Moment hierarchy for a compass–Heisenberg-type model on a bond-depleted face-centred cubic lattice, K = (1, 1), J = 0.2

Spins 1/2 with Pauli matrices σ = (X, Y, Z) sit on an infinite face-centred cubic lattice with 1/6 of its bonds removed. Its 3D cell has one site (A), and A(1,0,0) is A shifted by (1,0,0) cells. Each cell's five bonds form two symmetry classes:
class 1, K₁ = 1: x-bonds A–A(1,0,0), A–A(1,0,1); y-bonds A–A(0,1,0), A–A(0,1,1) (making a connected net)
class 2, K₂ = 1: z-bond A–A(0,0,1) (making chains)
H = Σ K σᵞᵢσᵞⱼ + J Σ σᵢ·σⱼ counts each bond once, with J = 0.2. Here γ is the bond's own axis. Bound the ground-state energy per site, e.

Bounds and proved ranges are rounded outwards (lower ends down, upper ends up). Gaps and percentages come from the printed numbers.

Let k₁, k₂ be the means of ⟨σᵞσᵞ⟩ over each class and c₁, c₂ those of ⟨σ·σ⟩ over each class. Then e = 4k₁ + k₂ + 0.8 c₁ + 0.2 c₂. A symmetry that permutes the bonds' axes permutes X, Y and Z with them, by a rotation that includes time reversal if the permutation is odd. One bond is diagonal in Bell states, with levels −1.6, −0.8, 1.2, 1.2. Term by term, e ≥ −5 × 1.6 = −8.0000.

Any state bounds e from above. These repeat a unit along the given cell vectors, perhaps with commuting or disjoint gates on top, so that interval arithmetic can evaluate them on the infinite lattice.
optimized unit | repeated by | e ≤
two unentangled spins | (1,1,1) (1,−1,0) (0,0,1) | −2.6 + 10⁻⁶
two spins with 10 commuting gates exp(−iθSᶻSᶻ), one a bond, in local axes | (1,1,1) (1,−1,0) (0,0,1) | −2.8539
one 4-site cluster | (1,1,2) (1,1,0) (1,−1,0) | −2.6965
one 4-site cluster joined by one 4-site gate | (1,1,2) (1,1,0) (1,−1,0) | −2.7792

The matrix ⟨P†Q⟩ over any list of operators is positive semidefinite in every state. A ground state averaged over symmetries keeps its energy, so entries can be equated under translations and 8 point operations, and many vanish or coincide by spin symmetries and time reversal. Optimizing over the remaining entries, or moments, is a semidefinite program, whose dual certificate is verified in interval arithmetic. The list is centred on A, with 1 included, and reach is the sum of an operator's sites' distances from the centre, in bonds. For example, with A, A(1,0,0), A(0,1,0), A(0,0,1) as sites 0 to 3, the matrix's real part includes
P \ Q | X₀ | X₁ | X₂ | iZ₀Y₂ | iZ₀Y₃
X₀ | 1 | k₁ | ⟨X₀X₂⟩ | k₁ | ⟨Y₀Y₃⟩
X₁ | k₁ | 1 | ⟨X₁X₂⟩ | 0 | 0
X₂ | ⟨X₀X₂⟩ | ⟨X₁X₂⟩ | 1 | −⟨Z₀Z₂⟩ | 0
iZ₀Y₂ | k₁ | 0 | −⟨Z₀Z₂⟩ | 1 | ⟨Y₂Y₃⟩
iZ₀Y₃ | ⟨Y₀Y₃⟩ | 0 | 0 | ⟨Y₂Y₃⟩ | 1

rung | operators added (how many) | moments | e ≥ | relative gap to −2.8539 | uncertified k₁, k₂, c₁, c₂ | seconds
1 | X, Y, Z to reach 1 (33); H's own bond strings to reach 1 (30) | 24 | −3.2090 | 12% | −0.57, −0.24, −1.08, 0.80 | <0.1
2 | X, Y, Z to reach 3 (357); H's own bond strings to reach 2 (66) | 473 | −3.2089 | 12% | −0.57, −0.24, −1.08, 0.80 | 0.7
3 | other Pauli strings on bonds to reach 2 (132) | 657 | −2.9802 | 4.4% | −0.54, −0.14, −1.10, 0.90 | 0.9
4 | X, Y, Z to reach 4 (747); H's own bond strings to reach 3 (264); other Pauli strings on bonds to reach 3 (528) | 3612 | −2.9556 | 3.6% | −0.53, −0.13, −1.10, 0.90 | 52

Starting from rung 3's −2.9802, each group of operators is either dropped or extended by one shell, and the extensions' gains were used to choose rung 4:
operators | e ≥ if dropped | next reach (how many) | moments | e ≥ if extended
X, Y, Z | −3.2090 | 4 (747) | 1023 | −2.9626
H's own bond strings | −2.9802 | 3 (264) | 1758 | −2.9802
other Pauli strings on bonds | −3.2089 | 3 (528) | 2154 | −2.9630
Of the extensions that were run, that of X, Y, Z gains most, 0.0176 or 14% of that rung's gap.

Rung 4 raises the −8.0000 found by hand to −2.9556, with a separate certificate that isn't printed. So −2.9556 ≤ e ≤ −2.8539, which is 0.2539 to 0.3556 below the unentangled state's −2.6. Diagonalizing 15 sites with periods (2,1,2) (2,−1,−1) (1,−2,1) gives an uncertified −2.0814, which the upper bound rules out for the infinite lattice. Minimizing and maximizing a mean under rung 3 and e ≤ −2.8539 bounds it too.
symmetry-averaged mean | rung 4, uncertified | best trial state | proved range
k₁ | −0.532 | −0.522 | −0.556 to −0.466
k₂ | −0.129 | −0.093 | −0.336 to 0.042
c₁ | −1.096 | −1.077 | not run
c₂ | 0.904 | 0.951 | ≥ 0.466

At other values of J, rung 3 and a state with commuting gates, its repeating unit and angles chosen afresh for each row, give these bounds, beside the rung's uncertified means:
J | e ≥ | e ≤ | relative gap | k₁ | k₂ | c₁ | c₂
−0.4 | −2.7437 | −2.6384 | 4.0% | −0.52 | −0.11 | 0.10 | 0.94
−0.2 | −2.4937 | −2.4022 | 3.8% | −0.53 | −0.15 | 0.05 | 0.94
0 | −2.3434 | −2.2001 | 6.5% | −0.54 | −0.20 | −0.54 | 0.89
0.4 | −3.7013 | −3.5356 | 4.7% | −0.53 | −0.10 | −1.14 | 0.89
0.6 | −4.4452 | −4.2309 | 5.1% | −0.53 | −0.08 | −1.16 | 0.87
1 | −5.9673 | −5.6414 | 5.8% | −0.52 | −0.05 | −1.17 | 0.83